Dicke model of 5 + 4 qubits with a direct dipole coupling

Qubits with Pauli matrices X, Y, Z form groups of N = 5 and 4, and Σₛ sums over group s. They couple to an untruncated mode through q = a + a† and yₛ = ΣₛXᵢ/√Nₛ. In units of a's quantum,
H = a†a + 0.25Σ₁Zᵢ + 0.75Σ₂Zᵢ + 0.3qy₁ + 0.6qy₂ + 0.1y₁y₂.
Enclose the ground energy E over all spin sectors, and ⟨q²⟩.

Bounds are rounded outwards (lower ones down, upper ones up), and product states' energies are rounded up. Gaps come from the printed numbers.

With |A|² = A†A, a†a = |a − a†|²/4 + q²/4 − 1/2, so the commuting coordinates x = (q, y₁, y₂) have the potential xᵀKx/4, with K = [1, 0.6, 1.2; 0.6, 0, 0.2; 1.2, 0.2, 0]. The qubits' splittings are Δ = 0.5, 1.5. If each group were an oscillator (Holstein–Primakoff), the squared frequencies would be the eigenvalues of diag(1, 0.5, 1.5)(K + diag(0, 0.5, 1.5)), so z³ − 3.5z² + 0.6925z + 0.1965 = 0 and z ≈ −0.156, 0.386, 3.27. A negative root means that ⟨X⟩ = 0 is unstable at large N, so there is no estimate. A product state with ⟨X⟩ = 0.768, 0.694, and each mode in its best Gaussian state, gives E ≤ −4.539. Ritz's method on 930 permutation-symmetric states about ⟨X⟩ = 0 gives E ≤ −4.682, a gain of C ≈ 0.143.

From below, subtract |A|²/4 for one operator A on each mode and each qubit, as if the ground state were a Gaussian in x.
For a: A = (a − a†) + 0.79q + 0.64y₁ + 0.67y₂. Its commutator leaves (0.79 − 1)/2 = −0.105.
For a qubit of group 1: A = −icY + 0.89(X − y₁/√5) + (0.28q + 0.59y₁ − 0.08y₂)/√5. Its own X has the weight 0.89 + (0.59 − 0.89)/5 = 0.83, so c = 0.5/0.83 ≈ 0.60241 makes the commutator supply 0.25Z. In the sum over the group, Σ(X − y/√N)² = N − y² and its cross terms cancel, so the group costs 5(c² + 0.89²)/4 ≤ 1.444.
For a qubit of group 2: A = −icY + 1.46(X − y₂/√4) + (0.54q − 0.14y₁ + 1.29y₂)/√4. Its own X has the weight 1.46 + (1.29 − 1.46)/4 = 1.4175, so c = 1.5/1.4175 ≈ 1.0582, and the cost is 4(c² + 1.46²)/4 ≤ 3.252.
Let W's rows be the linear forms in x that end each A. What is left of K is
K + diag(0, 0.89², 1.46²) − WᵀW = [0.0059, 0.0048, −0.0035; 0.0048, 0.0148, −0.001; −0.0035, −0.001, 0.0122].
That is positive semidefinite, with the nonzero pivots 0.0059, 0.011, 0.0098, so E ≥ −0.105 − 1.444 − 3.252 = −4.801.

With more digits, and with parts of W left out:
restriction | lower bound | gap/C | time
no x in the mode's A (adiabatic) | −5.041 | 2.5 | 10 ms
W diagonal | −5.750 | 7.5 | 10 ms
no q in the qubits' A | −4.963 | 2.0 | 10 ms
no y in the mode's A | −5.008 | 2.3 | 10 ms
no restriction | −4.776 | 0.66 | 10 ms

Re-optimized squares give H + 0.05q² ≥ −4.513 and H − 0.05q² ≥ −5.337. Subtracting E ≤ −4.682 and dividing shows 3.38 ≤ ⟨q²⟩ ≤ 13.1 in the ground state, where a's vacuum has 1.

With one thing changed, and C taken afresh in each row:
change | product state's ⟨X⟩ | its energy | oscillator estimate | E | gap/C
mode–qubit couplings × 0.25 | 0, 0 | −4.250000 | −4.266627 | [−4.266554, −4.266526] | 0.0017
× 0.5 | 0, 0 | −4.25000 | −4.30568 | [−4.30507, −4.30481] | 0.0047
× 0.75 | 0, 0 | −4.2500 | −4.3992 | [−4.3927, −4.3897] | 0.021
× 1.5 | 0.97, 0.951 | −8.043 | unstable | [−8.177, −8.062] | 6.1
× 2 | 0.991, 0.985 | −13.8908 | unstable | [−13.9726, −13.8968] | 13
each N × 4 | 0.768, 0.694 | −18.156 | unstable | [−18.393, −18.256] | 1.4
each N × 20 | 0.768, 0.694 | −90.784 | unstable | [−91.020, −90.880] | 1.5